The ground-state spin of Ni₈Cu₄ as a 12-site fragment of the face-centred cubic lattice

Sites 1, 2, 3, 6, 7, 10, 11, 12 are Ni²⁺ (s = 1); sites 4, 5, 8, 9 are Cu²⁺ (s = 1/2). H = Σ J Sᵢ·Sⱼ over 21 bonds (model values, cm⁻¹):
J = 100 on 5–8
J = 40 on 1–5, 1–8, 2–5, 2–8, 3–9, 4–7, 4–10, 5–7, 5–11, 5–12, 6–8, 6–9, 8–11, 8–12
J = 20 on 1–2, 1–6, 2–7, 6–11, 7–12, 11–12
Without diagonalizing, which total spin from 0 to 10 has the least energy E(S)? M is the total Sᶻ.

Bounds are rounded outwards (lower ones down, upper ones up) unless marked “about”. Differences and the percentage come from the printed bounds.

Lieb–Mattis fails on the loop 1–2–5–1, with its 3 antiferromagnetic bonds. A best collinear state turns 2…6, 12 down and frustrates 1–8, 2–5, 5–12, 8–11, for an energy −425 + 2×80 = −265 and |M| = 0.

S(A) sums the spins on the sites A, and a ⊗ b → c gives the sizes of two spins and of their sum. In a coupled state Sᵢ acts as gᵢS(A) (projection theorem), with g = 1 at first. Joining A to B adds the energy K times the product S(A)·S(B), where K = Σ J gᵢgⱼ over the bonds between them:
  Align S(2,5) to 3/2: g = 1/3 for s = 1/2 and 2/3 for s = 1, inner bonds 40×0.5 = 20.
  Align S(3,6) to 2: g = 1/2.
  Align S(7,10) to 2: g = 1/2.
  Align S(8,11) to 3/2: g = 1/3 for s = 1/2 and 2/3 for s = 1, inner bonds 40×0.5 = 20.
  S(3,6) with S₉, 2 ⊗ 1/2 → 3/2: product (3.75 − 6 − 0.75)/2 = −1.5, K = 2×40×(1/2) = 40, energy −60; g scales by (6 − 1.5)/3.75 = 6/5 and −1/5.
  S₄ with S(7,10), 1/2 ⊗ 2 → 3/2: product (3.75 − 0.75 − 6)/2 = −1.5, K = 2×40×(1/2) = 40, energy −60; g scales by (0.75 − 1.5)/3.75 = −1/5 and 6/5.
  S(4,7,10) with S(8,11), 3/2 ⊗ 3/2 → 3: product (12 − 3.75 − 3.75)/2 = 2.25, K = 0, energy 0; g scales by 1/2 and 1/2.
  S(4,7,8,10,11) with S₁₂, 3 ⊗ 1 → 2: product (6 − 12 − 2)/2 = −4, K = 20×(3/10) + 40×(1/6) + 20×(1/3) = 58/3, energy −232/3; g scales by (12 − 4)/6 = 4/3 and −1/3.
  S₁ with S(4,7,8,10,11,12), 1 ⊗ 2 → 3: product (12 − 2 − 6)/2 = 2, K = 40×(2/9) = 80/9, energy 160/9; g scales by (2 + 2)/12 = 1/3 and 2/3.
  S(1,4,7,8,10,11,12) with S(2,5), 3 ⊗ 3/2 → 3/2: product (3.75 − 12 − 3.75)/2 = −6, K = 2096/81, energy −4192/27; g scales by (12 − 6)/3.75 = 8/5 and −3/5.
  S(1,2,4,5,7,8,10,11,12) with S(3,6,9), 3/2 ⊗ 3/2 → 0: product (0 − 3.75 − 3.75)/2 = −3.75, K = 20×(8/15)×(3/5) + 40×(32/135)×(3/5) + 20×(64/135)×(3/5) = 160/9, energy −200/3.
So min E ≤ 2×20 − 2×60 − 232/3 + 160/9 − 4192/27 − 200/3 = −9760/27, with S = 0. A matrix-product state certifies E(0) ≤ −381.05. Any sector with a lower bound above that is out.

Split H − 92.8M into solvable pieces, whose minima add up to a lower bound. M′ is a piece's own M:
  0.4 S₁·S₂ − 0.8M′ is least at 1 ⊗ 1 → 1: 0.4×(−1) − 0.8×1 = −1.2; likewise S₁₁·S₁₂
  40 S₃·S₉ − 60M′ is least at 1 ⊗ 1/2 → 1/2: 40×(−1) − 60×(1/2) = −70; likewise S₄·S₁₀
  40 S₄·S₇ − 32.8M′ is least at 1/2 ⊗ 1 → 1/2: 40×(−1) − 32.8×(1/2) = −56.4; likewise S₆·S₉
  5 S₅·S(2,7,8) is least at 1/2 ⊗ 5/2 → 2: 5×(−1.75) = −8.75; likewise S₅·S(7,8,12), S₈·S(1,5,6) and S₈·S(5,6,11)
  9.8 S₅·S(1,7,8,11) is least at 1/2 ⊗ 7/2 → 3: 9.8×(−2.25) = −22.05; likewise S₈·S(2,5,6,12)
  10.6 S₅·S(1,2,7,8,11,12) is least at 1/2 ⊗ 11/2 → 5: 10.6×(−3.25) = −34.45; likewise S₈·S(1,2,5,6,11,12)
  15.2 S₆·S(1,11) − 45.6M′ is least at 1 ⊗ 2 → 2: 15.2×(−1) − 45.6×2 = −106.4; likewise S₇·S(2,12)
  2.4 S(1,6,8)² − 7.2M′ is least at spin 1/2: 2.4×0.75 − 7.2×(1/2) = −1.8; likewise S(2,5,7)², S(5,7,12)² and S(6,8,11)²
  9.8 S(1,2,5,8)² − 39.2M′ is least at spin 1: 9.8×2 − 39.2×1 = −19.6; likewise S(5,8,11,12)²
Bonds in several pieces get their full J: 19.6 + 0.4 = 20 on 1–2; 19.6 + 10.6 + 9.8 = 40 on 1–5; 15.2 + 4.8 = 20 on 1–6; 19.6 + 10.6 + 5 + 4.8 = 40 on 1–8; 10.6 + 9.8 + 2×5 + 2×4.8 = 40 on 5–7; 2×19.6 + 2×10.6 + 2×9.8 + 4×5 = 100 on 5–8 (and bonds equivalent by symmetry). The pieces' fields total 45.6 + 39.2 + 7.2 + 0.8 = 92.8 on 1, 2, 11, 12; 60 on 3, 10; 60 + 32.8 = 92.8 on 4, 9; 2×39.2 + 2×7.2 = 92.8 on 5, 8; 45.6 + 32.8 + 2×7.2 = 92.8 on 6, 7. The field missing on single spins costs at most 2×32.8×1 = 65.6. Subtract the squares' s(s+1) terms, 153.4. The sum is −2×1.2 − 2×70 − 2×56.4 − 4×8.75 − 2×22.05 − 2×34.45 − 2×106.4 − 4×1.8 − 2×19.6 − 65.6 − 153.4 = −881.4, so at M = S, E(S) ≥ −881.4 + 92.8S. That reaches −381.05 at S ≈ 5.39, and excludes S ≥ 6.

A moment bound minimizes ⟨H⟩ requiring only ⟨O†O⟩ ≥ 0 for spin polynomials O of a given degree (at degree 3, scalars and vectors on connected sites), and that S² acts as S(S+1) in the moments used. Optimality adds two facts about a sector's lowest state: ⟨[H, Sᵢ·Sⱼ×Sₖ]⟩ = 0, and ⟨[O, [H, O]]⟩ ≥ 0 for O = Σ c Sᵢ·Sⱼ. Certified bounds on E(S) (costs are for S = 0), with a dash where one wasn't run:
S | multiplets | degree 1 (27 moments, <0.1 s) ≥ | degree 2 (632, 0.5 s) ≥ | + optimality (632, 0.9 s) ≥ | + degree 3 (1963, 5 s) ≥ | trial ≤
0 | 1158 | −608.94 | −384.42 | −383.20 | −381.48 | −381.05
1 | 3023 | −605.18 | −382.42 | −381.00 | −378.85 | −378.05
2 | 3805 | −597.19 | −375.00 | – | – | –
3 | 3472 | −583.98 | −358.20 | – | – | –
4 | 2488 | −563.92 | −331.00 | – | – | –
5 | 1429 | −534.58 | −290.84 | – | – | –
The spins not listed are already excluded.

Degree 1 removes none; degree 2 removes S = 2 to 5; optimality removes S = 1. E(0) is enclosed to 0.43 cm⁻¹ (0.11% of 381.05). So the ground state has S = 0, as the collinear state suggests. The lowest level of another spin lies between −378.85 + 381.05 = 2.2 and −378.05 + 381.48 = 3.43 cm⁻¹ higher. In H − hM, no higher spin crosses before h = 2.2 cm⁻¹, about 2.4 T at g = 2 (0.9337 cm⁻¹ per tesla).

Uncertified, symmetrized ⟨Sᵢ·Sⱼ⟩ at S = 0 in the last relaxation (trial state in brackets), for one bond of each symmetry class: −1.40 (−1.40) on 1–2, −0.54 (−0.54) on 1–5, −1.29 (−1.29) on 1–6, 0.43 (0.43) on 1–8, −0.86 (−0.86) on 3–9, −0.58 (−0.58) on 4–7, −0.52 (−0.52) on 5–7, −0.48 (−0.48) on 5–8.